The Neumann gap of a polyomino of 20 squares

· A B · · · ·
· C D E F · ·
G H I J K L M
· N O P Q R ·
· S T · · · ·

With ∂ψ/∂n = 0 on the boundary of these 20 unit squares, the continuum −∇² has λ₁ = 0. Bound λ₂. Where is its eigenfunction steepest?

Bounds are rounded outwards (lower ones down, upper ones up). Widths come from the printed bounds.

Let m be the mean of ψ on a square. Over adjacent pairs, Σ(m − m′)² ≤ ∫|∇ψ|², and the variance within the squares is at most ∫|∇ψ|²/π². Adding the variances between and within them gives 1/λ₂ ≤ 1/a + 1/π², where a is the gap of the squares' graph Laplacian.

Dropping AC, CH, EJ, FK, HN, JP, KQ, LR and ST leaves a tree. Join every pair of squares by its path. By Cauchy–Schwarz, 20/a is at most the largest total length of the paths through one link.

link | smaller side | sizes | each side's summed distances to it | total length
IO | NOPQRST | 7, 13 | 10, 26 | 7×13 + 13×10 + 7×26 = 403
DI | ABCDEF | 6, 14 | 7, 30 | 6×14 + 14×7 + 6×30 = 362
IJ | JKLM | 4, 16 | 6, 33 | 4×16 + 16×6 + 4×33 = 292
JK | KLM | 3, 17 | 3, 49 | 3×17 + 17×3 + 3×49 = 249
OP | PQR | 3, 17 | 3, 43 | 3×17 + 17×3 + 3×43 = 231
KL | LM | 2, 18 | 1, 66 | 2×18 + 18×1 + 2×66 = 186
PQ | QR | 2, 18 | 1, 60 | 2×18 + 18×1 + 2×60 = 174
BD | AB | 2, 18 | 1, 48 | 2×18 + 18×1 + 2×48 = 150
DE | EF | 2, 18 | 1, 48 | 2×18 + 18×1 + 2×48 = 150
NO | NS | 2, 18 | 1, 46 | 2×18 + 18×1 + 2×46 = 146
HI | GH | 2, 18 | 1, 40 | 2×18 + 18×1 + 2×40 = 134
LM | M | 1, 19 | 0, 84 | 19 + 84 = 103
QR | R | 1, 19 | 0, 78 | 19 + 78 = 97
AB | A | 1, 19 | 0, 66 | 19 + 66 = 85
EF | F | 1, 19 | 0, 66 | 19 + 66 = 85
NS | S | 1, 19 | 0, 64 | 19 + 64 = 83
GH | G | 1, 19 | 0, 58 | 19 + 58 = 77
CD | C | 1, 19 | 0, 50 | 19 + 50 = 69
OT | T | 1, 19 | 0, 48 | 19 + 48 = 67

So a ≥ 20/403 and λ₂ ≥ 0.0493. The full Laplacian has the diagonal (2, 2, 3, 4, 3, 2, 1, 4, 4, 4, 4, 3, 1, 3, 4, 3, 3, 2, 2, 2). With 0.238 taken off it, the pivots are 1.76, 1.19, 1.92, 1.79, 2.20, 1.31, 0.762, 1.49, 1.36, 1.18, 0.187, −2.59, 1.15, 12.3, 6.09, 3.09, 2.31, 0.336, 1.05, 0.019. Only L's is negative, so a > 0.238 and λ₂ ≥ 0.232. From above, try a bilinear ψ with these corner values:

  · −10  −9  −9   ·   ·   ·   ·
  · −10  −9  −5   5   8   ·   ·
−13 −11  −8  −2   5  12  21  24
−13 −11  −8  −1   7  15  20  24
  · −10  −8  −4   7  15  18   ·
  · −10  −8  −8   ·   ·   ·   ·

Summed from A to T, ∫|∇ψ|² = (6 + 64 + 28 + 178 + 456 + 190 + 24 + 54 + 256 + 352 + 376 + 316 + 76 + 40 + 204 + 564 + 384 + 106 + 24 + 64)/6 = 627, ∫ψ² = (3252 + 2332 + 3262 + 1384 + 246 + 2116 + 5196 + 3276 + 940 + 358 + 3610 + 10558 + 17860 + 3100 + 1092 + 462 + 4548 + 10456 + 2928 + 1792)/36 = 2188 and ∫ψ = 0. Without its mean, ψ gives λ₂ ≤ 0.287. On triangles of diameter h, Crouzeix–Raviart elements with Liu's correction, and conforming linear ones, give these lower and upper bounds:

h | edges | lower | upper | width/upper | time
1 | 132 | 0.249 | 0.286 | 13% | 10 ms
1/2 | 504 | 0.259 | 0.274 | 5.5% | 30 ms
1/4 | 1968 | 0.2636 | 0.2687 | 1.9% | 70 ms
1/8 | 7776 | 0.2651 | 0.2671 | 0.75% | 0.5 s (also bounding λ₃ to λ₆)

As the last mesh also gives λ₃ ≥ 0.489, the level is simple. An accurate trial state spends these percentages of its kinetic energy in each square, uncertified:

 · <1  2  ·  ·  ·  ·
 ·  1  6 10  5  ·  ·
 1  2  6 10 11  9  2
 ·  1  6 13 10  3  ·
 · <1  2  ·  ·  ·  ·

J, K and P take 34% of it, on 15% of the area.